Gap of a frustration-free condensate with 4 modes

N bosons with annihilators a, b, c, d have the Hamiltonian H/N, where H = B₁†B₁ + B₂†B₂ + B₃†B₃ and
B₁ = 2ac − b²
B₂ = ad − bc
B₃ = bd − 2c²
Bound the least nonzero level Δ as N → ∞.

All bounds are rounded outwards (lower ones down, upper ones up). The percentage width comes from the printed bounds.

H is a sum of positive terms hᵢⱼ, one for each pair of particles. On monomials in the creation operators it acts by differentiation, and is an integer matrix. It conserves n(b) + 2n(c) + 3n(d). Two particles: H = [[4,−4], [−2,2]] on ac,b²; H = [[1,−1], [−1,1]] on ad,bc; H = [[1,−4], [−2,8]] on bd,c²; and H = 0 on any other pair. So a pair term has norm 9.

Upper bounds. A condensate φ on which every B vanishes has zero energy. Move one boson to an eigenvector of the weighted sum of ∇B∇Bᵀ/|φ|². That state is an eigenstate of H/N up to an error of order 1/√N, so each nonzero eigenvalue x is at least Δ. A search for condensates with low x gave these examples. By amplitudes a:b:c:d,
1:0:0:0 has [[0,0,0,0], [0,0,0,0], [0,0,4,0], [0,0,0,1]], x²(x − 1)(x − 4) = 0, so Δ ≤ 1.
0:0:0:1 has [[1,0,0,0], [0,1,0,0], [0,0,0,0], [0,0,0,0]], x²(x − 1)² = 0, so Δ ≤ 1.
16:8:2:1 has [[17,−66,120,16], [−66,261,−504,−24], [120,−504,1152,−192], [16,−24,−192,320]]/325, x²(4225x² − 22750x + 18873) = 0, so Δ ≤ 1.025.
2:2:1:1 has [[5,−9,6,2], [−9,18,−18,0], [6,−18,36,−12], [2,0,−12,8]]/10, x²(100x² − 670x + 801) = 0, so Δ ≤ (67 − √1285)/20 ≤ 1.558.
1:2:2:4 has [[32,−24,0,4], [−24,36,−36,6], [0,−36,72,−18], [4,6,−18,5]]/25, x²(5x − 9)(x − 4) = 0, so Δ ≤ 9/5.

Lower bounds. H² sums products of pair terms that coincide (≥ 0), share one particle (T) or are disjoint (R ≥ 0). If T + tR ≥ κH for n particles and some fixed t, averaging over the n-subsets of N particles gives T + tR(n − 3)/(N − 3) ≥ κH(N − 2)/(n − 2). For large N the left side is at most H², so Δ ≥ κ/(n − 2). For n = 3, κ is the least generalized eigenvalue away from the zero mode. On the classes of connected states on which H acts:
a²c,ab²: H = [[8,−4], [−4,2]], T = [[32,−16], [−16,8]], κ = 4
a²d,abc,b³: H = [[2,−1,0], [−2,5,−12], [0,−2,6]], T = [[2,−5,12], [−10,25,−60], [4,−10,24]], κ(κ − 5) = 0, κ = 0
abd,ac²,b²c: H = [[2,−4,−2], [−2,16,−4], [−1,−4,4]], T = [[3,−28,8], [−14,160,−52], [4,−52,18]], 3κ² − 32κ + 11 = 0, κ = (16 − √223)/3
acd,b²d,bc²: H = [[5,−4,−2], [−2,4,−4], [−1,−4,10]], T = [[9,−4,−10], [−2,10,−16], [−5,−16,42]], 6κ² − 35κ + 41 = 0, κ = (35 − √241)/12
ad²,bcd,c³: H = [[2,−1,0], [−2,2,−12], [0,−2,24]], T = [[2,−2,12], [−4,19,−204], [4,−34,384]], κ² − 17κ + 15 = 0, κ = (17 − √229)/2
bd²,c²d: H = [[2,−4], [−4,8]], T = [[2,−4], [−4,8]], κ = 1
That proves nothing.
For n = 4, t = 1, κ is the least generalized eigenvalue away from the zero mode. On the classes of connected states on which H acts:
a³c,a²b²: H = [[12,−4], [−6,2]], T + R = [[96,−32], [−48,16]], κ = 8
a³d,a²bc,ab³: H = [[3,−1,0], [−3,9,−12], [0,−4,6]], T + R = [[6,−10,12], [−30,82,−108], [12,−36,48]], κ² − 10κ + 8 = 0, κ = 5 − √17
a²bd,a²c²,ab²c,b⁴: H = [[3,−4,−2,0], [−2,24,−4,0], [−2,−8,8,−24], [0,0,−2,12]], T + R = [[8,−56,−2,48], [−28,448,−100,96], [−2,−200,108,−336], [4,16,−28,120]], 2κ³ − 61κ² + 441κ − 262 = 0, κ = 0.6516
a²cd,ab²d,abc²,b³c: H = [[10,−4,−2,0], [−4,5,−4,−3], [−2,−4,18,−12], [0,−1,−4,9]], T + R = [[68,−28,−36,36], [−28,28,−36,12], [−36,−36,268,−240], [12,4,−80,90]], 23κ³ − 579κ² + 3798κ − 6448 = 0, κ = 2.668
a²d²,abcd,ac³,b³d,b²c²: H = [[4,−1,0,0,0], [−4,7,−12,−12,−4], [0,−2,36,0,−4], [0,−2,0,9,−4], [0,−1,−6,−6,14]], T + R = [[12,−9,12,12,4], [−36,68,−384,−96,20], [8,−64,1056,48,−168], [8,−16,48,66,−48], [4,5,−252,−72,156]], 8κ⁴ − 379κ³ + 4893κ² − 22030κ + 25152 = 0, κ = 1.705
abd²,ac²d,b²cd,bc³: H = [[4,−4,−2,0], [−4,17,−4,−3], [−2,−4,6,−12], [0,−1,−4,27]], T + R = [[14,−40,0,36], [−40,202,−48,−78], [0,−48,70,−276], [12,−26,−92,558]], 29κ³ − 1005κ² + 8979κ − 13426 = 0, κ = 1.863
acd²,b²d²,bc²d,c⁴: H = [[6,−4,−2,0], [−2,6,−4,0], [−2,−8,11,−24], [0,0,−2,48]], T + R = [[20,−8,−14,48], [−4,28,−28,96], [−14,−56,120,−1200], [4,16,−100,1920]], (7κ − 22)(κ² − 46κ + 230) = 0, κ = 22/7
ad³,bcd²,c³d: H = [[3,−1,0], [−3,3,−12], [0,−4,24]], T + R = [[6,−4,12], [−12,40,−216], [12,−72,408]], κ² − 19κ + 32 = 0, κ = (19 − √233)/2
bd³,c²d²: H = [[3,−4], [−6,8]], T + R = [[6,−8], [−12,16]], κ = 2
So Δ ≥ 0.325.

Lower bounds on Δ as n grows. Knabe's version uses only the n-particle gap ε and the pair term's norm, and the other columns are κ/(n − 2):
n | largest matrix | gap ε of H ≥ | Knabe (ε − 9)/(n − 2) | t = 0 | t = 1 | t = 100 | seconds
3 | 3 | 2.468 | none | none | none | none | 0.02
4 | 5 | 3.255 | none | 0.325 | 0.325 | 0.326 | 0.06
5 | 6 | 4.134 | none | 0.464 | 0.469 | 0.478 | 0.09
7 | 10 | 6 | none | 0.639 | 0.649 | 0.663 | 0.1
10 | 18 | 8.9 | none | 0.765 | 0.774 | 0.786 | 0.2
15 | 36 | 13.82 | 0.370 | 0.841 | 0.851 | 0.862 | 0.5
25 | 91 | 23.63 | 0.636 | 0.902 | 0.909 | 0.916 | 1

So 0.916 ≤ Δ ≤ 1, a width of 8.4% of the upper bound. A worst state (uncertified) at n = 25, t = 100 has mean composition 84:12:<1:4%, against 100:0:0:0% for the nearest tied best condensate above.